The 4fσ level of PH¹⁵⁺ at R = 2.5 bohr

An electron in ℝ³ has H = −½Δ − 15/r_A − 1/r_B in atomic units, with A and B fixed 2.5 apart. In ξ = (r_A+r_B)/2.5 and η = (r_B−r_A)/2.5, 4fσ has axial angular momentum m = 0, no node in ξ and 3 nodes in η. We enclose the 4fσ eigenvalue E.

Bounds are rounded outwards (lower ones down, upper ones up). Gaps and percentages come from the printed numbers, unless stated otherwise.

At R = 0 the level is the 4f state of charge 16, at −8. 1sσ, 2pσ, 3dσ and 4fσ never cross, so at large R they end at −225/2 (n = 1 on A), −225/8 (n = 2 on A), −25/2 (n = 3 on A) and −225/32 (n = 4 on A), 4fσ with parabolic numbers n₁ = 0, n₂ = 3. The multipole series −225/32 − 1/R − 6/(5R²) − 104/(75R³) estimates −7.712, without proof.

With E = −(8/25)p², 2r_Ar_B(H−E) splits into
X = −∂(ξ²−1)∂ + p²(ξ²−1) − 40ξ on ξ > 1 and Y = −∂(1−η²)∂ + p²(1−η²) − 35η on |η| < 1.
Let α be X's lowest eigenvalue, and β Y's fourth. Both grow with p, and they cancel at the p of 4fσ. So any p and λ with α ≥ λ ≥ −β prove E ≥ −(8/25)p², and the reverse inequalities prove the reverse.

For a lower bound take p = 4.98 and λ = −33.9, and put ν = 40/2p = 1000/249 and x = 9.96(ξ−1). Expand in Laguerre functions, f = e^(−x/2) Σ cₖLₖ(x). X is the diagonal 19.92(k+1/2) − ν(ν−1) − 40, plus D†D with D = x d/dx + x/2 − 751/249. D†D is a sum of squares that link neighbouring k. Dropping the squares that reach k ≥ 2 can only lower X + 33.9. It leaves a diagonal tail ≥ 31.5 and this form, exact in the proof and rounded here:
−8.253c₀² + 11.67c₁² + (3.016c₀ + c₁)².
Gaussian elimination, here and below on the exact form, gives the pivots 0.844 (c₀), 1.89 (c₁). Each negative one counts an eigenvalue under λ, and with no negative pivot, α ≥ −33.9.

On series Σ (2l+1)uₗPₗ(η) of Legendre polynomials, Y − 33.9 has the form Σ [(2l+1)(l²+l−68.9)uₗ² + 35(l+1)(uₗ−uₗ₊₁)² + 24.8004(l+1)(l+2)(uₗ−uₗ₊₂)²/(2l+3)]. Dropping the squares that reach l ≥ 11 leaves a tail ≥ 63.1 and this symmetric 11×11 band matrix:
l | diagonal | to l+1 | to l+2 | pivot
0 | −17.37 | −35 | −16.53 | −17.4
1 | −65.94 | −70 | −29.76 | 4.60
2 | −80.45 | −105 | −42.51 | −357
3 | −68.43 | −140 | −55.11 | 67.1
4 | −14.95 | −175 | −67.64 | −157
5 | 92.34 | −210 | −80.12 | 467
6 | 265.5 | −245 | −92.59 | 274
7 | 516.7 | −280 | −105.0 | 252
8 | 857.8 | −315 | −117.5 | 287
9 | 1171 | −350 | – | 361
10 | 1331 | – | – | 470
With 3 negative pivots, β ≥ 33.9 and E ≥ −(8/25)(4.98)² ≥ −7.94.

For an upper bound keep every square, but set the coefficients with k ≥ 2 or l ≥ 11 to zero, which can only raise α and β. At p = 4.92, λ = −33.7 and ν = 500/123, X + 33.7 gives
−8.920c₀² + 10.76c₁² + (3.065c₀ + c₁)² + (2.065c₁)²,
which is about −0.91 at (c₀, c₁) = (4, −1), so α < −33.7. Y − 33.7 gives Σ [(2l+1)(l²+l−68.7)uₗ² + 35(l+1)(uₗ−uₗ₊₁)² + 24.2064(l+1)(l+2)(uₗ−uₗ₊₂)²/(2l+3)]:
l | diagonal | to l+1 | to l+2 | pivot
0 | −17.56 | −35 | −16.14 | −17.6
1 | −66.05 | −70 | −29.05 | 3.70
2 | −80.87 | −105 | −41.50 | −453
3 | −69.06 | −140 | −53.79 | 59.7
4 | −15.79 | −175 | −66.02 | −190
5 | 91.30 | −210 | −78.21 | 420
6 | 264.3 | −245 | −90.37 | 255
7 | 515.2 | −280 | −102.5 | 221
8 | 856.1 | −315 | −114.7 | 189
9 | 1299 | −350 | – | −9.29
10 | 1856 | – | – | 46662
With 4 negative pivots, β < 33.7 and E < −7.74.

Keeping N Laguerre and L Legendre terms, and tuning p, gives these bounds on E. The spreads are the distances between the two bounds on α, and on β, at the true p.
N | L | α spread | β spread | lower | upper | gap/(−E) | time
0 | 0 | – | – | −316 | none | – | 7 ms
2 | 5 | 0.2 | 32 | −32.1 | −5.7 | 338% | 10 ms
2 | 7 | 0.2 | 15 | −14.5 | −7.0 | 96% | 8 ms
2 | 9 | 0.2 | 2 | −8.37 | −7.69 | 8.7% | 9 ms
2 | 11 | 0.2 | 0.08 | −7.878 | −7.798 | 1.0% | 7 ms
3 | 13 | 0.0005 | 0.0009 | −7.80667 | −7.80622 | 0.0058% | 10 ms
4 | 15 | 3×10⁻⁹ | 4×10⁻⁶ | −7.8062764 | −7.8062751 | 1.7×10⁻⁵% | 8 ms
4 | 17 | 3×10⁻⁹ | 8×10⁻⁹ | −7.8062752308 | −7.8062752272 | 4.6×10⁻⁸% | 10 ms
The first row, with no squares, solves 2p + 20/p − 400/p² = 63. With long cuts but one whole group of squares omitted, the bound is −48.4 without p²(1−η²) (520% too low), −33.2 without 35(1−η) (325% too low) and −9.86 without D†D (26% too low). The estimate −7.712 was 1.2% too high.

Uncertified, the eigenfunctions of X and Y for 4fσ have ⟨ξ⟩ = 1.148, ⟨ξ²⟩ = 1.339, ⟨η⟩ = 0.036 and ⟨η²⟩ = 0.271. So ⟨1/r_A⟩ = (4/5)(1.148 + 0.036)/(1.339 − 0.271) = 0.887, ⟨1/r_B⟩ = (4/5)(1.148 − 0.036)/(1.339 − 0.271) = 0.833. Their unrounded values give ⟨−½Δ⟩ = 6.34 and, by the virial theorem, dE/dR = 0.59.

Changing B's charge at R = 2.5, cuts that reach a gap of 0.01% before rounding give:
Z_B | p | N | L | E
0 | 4.7 | 3 | 13 | [−7.0317, −7.0312]
0.25 | 4.7 | 3 | 13 | [−7.2170, −7.2165]
0.5 | 4.8 | 3 | 13 | [−7.4071, −7.4065]
0.75 | 4.9 | 3 | 13 | [−7.6031, −7.6025]
1 | 4.9 | 3 | 13 | [−7.8067, −7.8062]
1.25 | 5.0 | 3 | 13 | [−8.0206, −8.0201]
1.5 | 5.1 | 3 | 13 | [−8.2492, −8.2487]